Anticommuting sets for a compass model in a field on an infinite stub chain

Each site has a spin ½ with Pauli matrices X, Y, Z, and a string is a product of these. H is the sum of h over all shifts of the site numbers by multiples of 3. Enclose the ground-state energy per cell, e₀, for
  (a) h = −Y₁Y₂ − X₁X₃ − Z₃Z₄ − X₁ − X₂ − X₃ − Z₁ − Z₂ − Z₃
  (b) h = −3X₁X₂ − Z₁Z₃ − 3Y₃Y₄ − Y₁ − Y₂ − Y₃
  (c) h = −4Z₁Z₂ − 4X₁X₃ − 3Y₃Y₄ − 2Y₁ − Y₂ − Y₃

Bounds are rounded outwards (lower ones down, upper ones up). Percentages come from the rounded numbers as printed.

(a) Giving each term its own lowest eigenvalue, e₀ ≥ −9. After averaging the state over shifts, a string and its shifts have the same mean. These terms anticommute:
  Y₁Y₂ with X₁X₃, X₁, X₂, Z₁, Z₂
  X₁X₃ with Z₃Z₄, Z₁, Z₃
  Z₃Z₄ with X₃, Y₄Y₅, X₄X₆, X₄
  X₁ with Z₁
  X₂ with Z₂
  X₃ with Z₃
A sum Σ aP of mutually anticommuting strings squares to Σ a², so it is at least −√(Σ a²). Splitting the terms into such groups,
  −X₁ − Z₁ ≥ −√(1 + 1) = −√2
  −X₂ − Z₂ ≥ −√(1 + 1) = −√2
  −X₃ − Z₃ ≥ −√(1 + 1) = −√2
  −Z₃Z₄ − Y₄Y₅ − X₄X₆ ≥ −√(1 + 1 + 1) = −√3
and e₀ ≥ −3√2 − √3 ≥ −5.9747.

Putting a = ⟨P⟩ gives Σ⟨P⟩² ≤ 1 on any such set. These inequalities can be added with weights, even where the sets overlap. The weighted sets
  1 × {Y₁Y₂, X₁, Z₁}
  1 × {Y₁Y₂, X₂, Z₂}
  1 × {X₃, Z₃}
  1 × {Z₃Z₄, Y₄Y₅, X₄X₆}
add up to 3⟨Y₁Y₂⟩² + ⟨X₁X₃⟩² + ⟨Z₃Z₄⟩² + ⟨X₁⟩² + ⟨X₂⟩² + ⟨X₃⟩² + ⟨Z₁⟩² + ⟨Z₂⟩² + ⟨Z₃⟩² ≤ 4. By Cauchy–Schwarz, with each squared coupling divided by its coefficient in that sum,
  ⟨h⟩² ≤ 4·(1/3 + 1 + 1 + 1 + 1 + 1 + 1 + 1 + 1) = 100/3,
so e₀ ≥ −10√3/3 ≥ −5.7736.

For an upper bound, take the state (unnormalized, with Z = 1 on ↑), repeated every three sites:
  7|↑↑↑⟩ + 3|↑↑↓⟩ + 3|↑↓↑⟩ + 3|↓↑↑⟩ + |↓↑↓⟩ + 2|↓↓↑⟩ on sites 3, 4 and 5, with ⟨X₃⟩ = 20/27, ⟨Z₃⟩ = 53/81, ⟨X₄⟩ = 2/3, ⟨Z₄⟩ = 55/81, ⟨X₅⟩ = 16/27, ⟨Z₅⟩ = 61/81, ⟨Z₃Z₄⟩ = 43/81, ⟨Y₄Y₅⟩ = 22/81
A term's mean is the product of its parts' means in the blocks. This gives ⟨h⟩ = −22/81 − (2/3)·(20/27) − 43/81 − 2/3 − 16/27 − 20/27 − 55/81 − 61/81 − 53/81 = −436/81 ≤ −5.3827.

Hence −5.7736 ≤ e₀ ≤ −5.3827, a gap of 7.3% of the trial energy's depth below the spectrum's mean (at 0). A ring of 12 sites gives −5.437 (uncertified).

(b) Term by term, e₀ ≥ −10. These terms anticommute:
  X₁X₂ with Z₁Z₃, Y₁, Y₂
  Z₁Z₃ with Y₃Y₄, Y₁, Y₃
  Y₃Y₄ with X₄X₅, Z₄Z₆
Grouping the terms,
  −3Y₃Y₄ − 3X₄X₅ − Z₄Z₆ ≥ −√(9 + 9 + 1) = −√19
  −Y₁ − Y₂ − Y₃ ≥ −3 (term by term)
and e₀ ≥ −3 − √19 ≥ −7.3589.

The weighted sets
  1 × {X₁X₂, Y₂}
  1 × {X₁X₂, Z₁Z₃, Y₁}
  1 × {Z₁Z₃, Y₃}
  3 × {Y₃Y₄, X₄X₅, Z₄Z₆}
add up to 5⟨X₁X₂⟩² + 5⟨Z₁Z₃⟩² + 3⟨Y₃Y₄⟩² + ⟨Y₁⟩² + ⟨Y₂⟩² + ⟨Y₃⟩² ≤ 6. By Cauchy–Schwarz,
  ⟨h⟩² ≤ 6·(9/5 + 1/5 + 9/3 + 1 + 1 + 1) = 48,
so e₀ ≥ −4√3 ≥ −6.9283.

For an upper bound, take the state, repeated every three sites:
  3|↑↑↑⟩ + 5i|↑↑↓⟩ + 5i|↑↓↑⟩ − 3|↑↓↓⟩ + 3i|↓↑↑⟩ − 5|↓↑↓⟩ − 5|↓↓↑⟩ − 3i|↓↓↓⟩ on sites 3, 4 and 5, with ⟨Y₃⟩ = 1, ⟨Z₃⟩ = ⟨Z₄⟩ = 0, ⟨Y₄⟩ = ⟨Y₅⟩ = ⟨Y₃Y₄⟩ = 15/17, ⟨X₄X₅⟩ = 8/17
This gives ⟨h⟩ = −3·(8/17) − 3·(15/17) − 15/17 − 15/17 − 1 = −116/17 ≤ −6.8235.

Hence −6.9283 ≤ e₀ ≤ −6.8235, a gap of 1.5% of the trial energy's depth below the spectrum's mean (at 0). A ring of 12 sites gives −6.892.

(c) Term by term, e₀ ≥ −15. These terms anticommute:
  Z₁Z₂ with X₁X₃, Y₁, Y₂
  X₁X₃ with Y₃Y₄, Y₁, Y₃
  Y₃Y₄ with Z₄Z₅, X₄X₆
Grouping the terms,
  −3Y₃Y₄ − 4Z₄Z₅ − 4X₄X₆ ≥ −√(9 + 16 + 16) = −√41
  −2Y₁ − Y₂ − Y₃ ≥ −4 (term by term)
and e₀ ≥ −4 − √41 ≥ −10.4032.

The weighted sets
  2 × {Z₁Z₂, Y₂}
  5 × {Z₁Z₂, X₁X₃, Y₁}
  2 × {X₁X₃, Y₃}
  7 × {Y₃Y₄, Z₄Z₅, X₄X₆}
add up to 14⟨Z₁Z₂⟩² + 14⟨X₁X₃⟩² + 7⟨Y₃Y₄⟩² + 5⟨Y₁⟩² + 2⟨Y₂⟩² + 2⟨Y₃⟩² ≤ 16. By Cauchy–Schwarz,
  ⟨h⟩² ≤ 16·(16/14 + 16/14 + 9/7 + 4/5 + 1/2 + 1/2) = 3008/35,
so e₀ ≥ −9.2706.

For an upper bound, start from the state with Y₁ = Y₂ = Y₃ = 1, repeated every three sites. With c = cos θ and s = sin θ, U = exp(iθG/2) has U†PU = cP + i·sPG if P anticommutes with G. Apply U, with all its repeats, in turn for
  G = X₁Z₂, c₁ = 4/5, s₁ = −3/5
  G = X₁Z₃, c₂ = 12/13, s₂ = 5/13
Only products of the fixed strings have nonzero means in the starting state, so ⟨Z₁Z₂⟩ = −s₁c₂ = 36/65, ⟨X₁X₃⟩ = s₂ = 5/13, ⟨Y₃Y₄⟩ = c₁c₂² = 576/845, ⟨Y₁⟩ = c₁c₂ = 48/65, ⟨Y₂⟩ = c₁ = 4/5, ⟨Y₃⟩ = c₂ = 12/13. This gives ⟨h⟩ = −4·(36/65) − 4·(5/13) − 3·(576/845) − 2·(48/65) − 4/5 − 12/13 = −7604/845 ≤ −8.9988.

Hence −9.2706 ≤ e₀ ≤ −8.9988, a gap of 3.0% of the trial energy's depth below the spectrum's mean (at 0). A ring of 12 sites gives −9.034.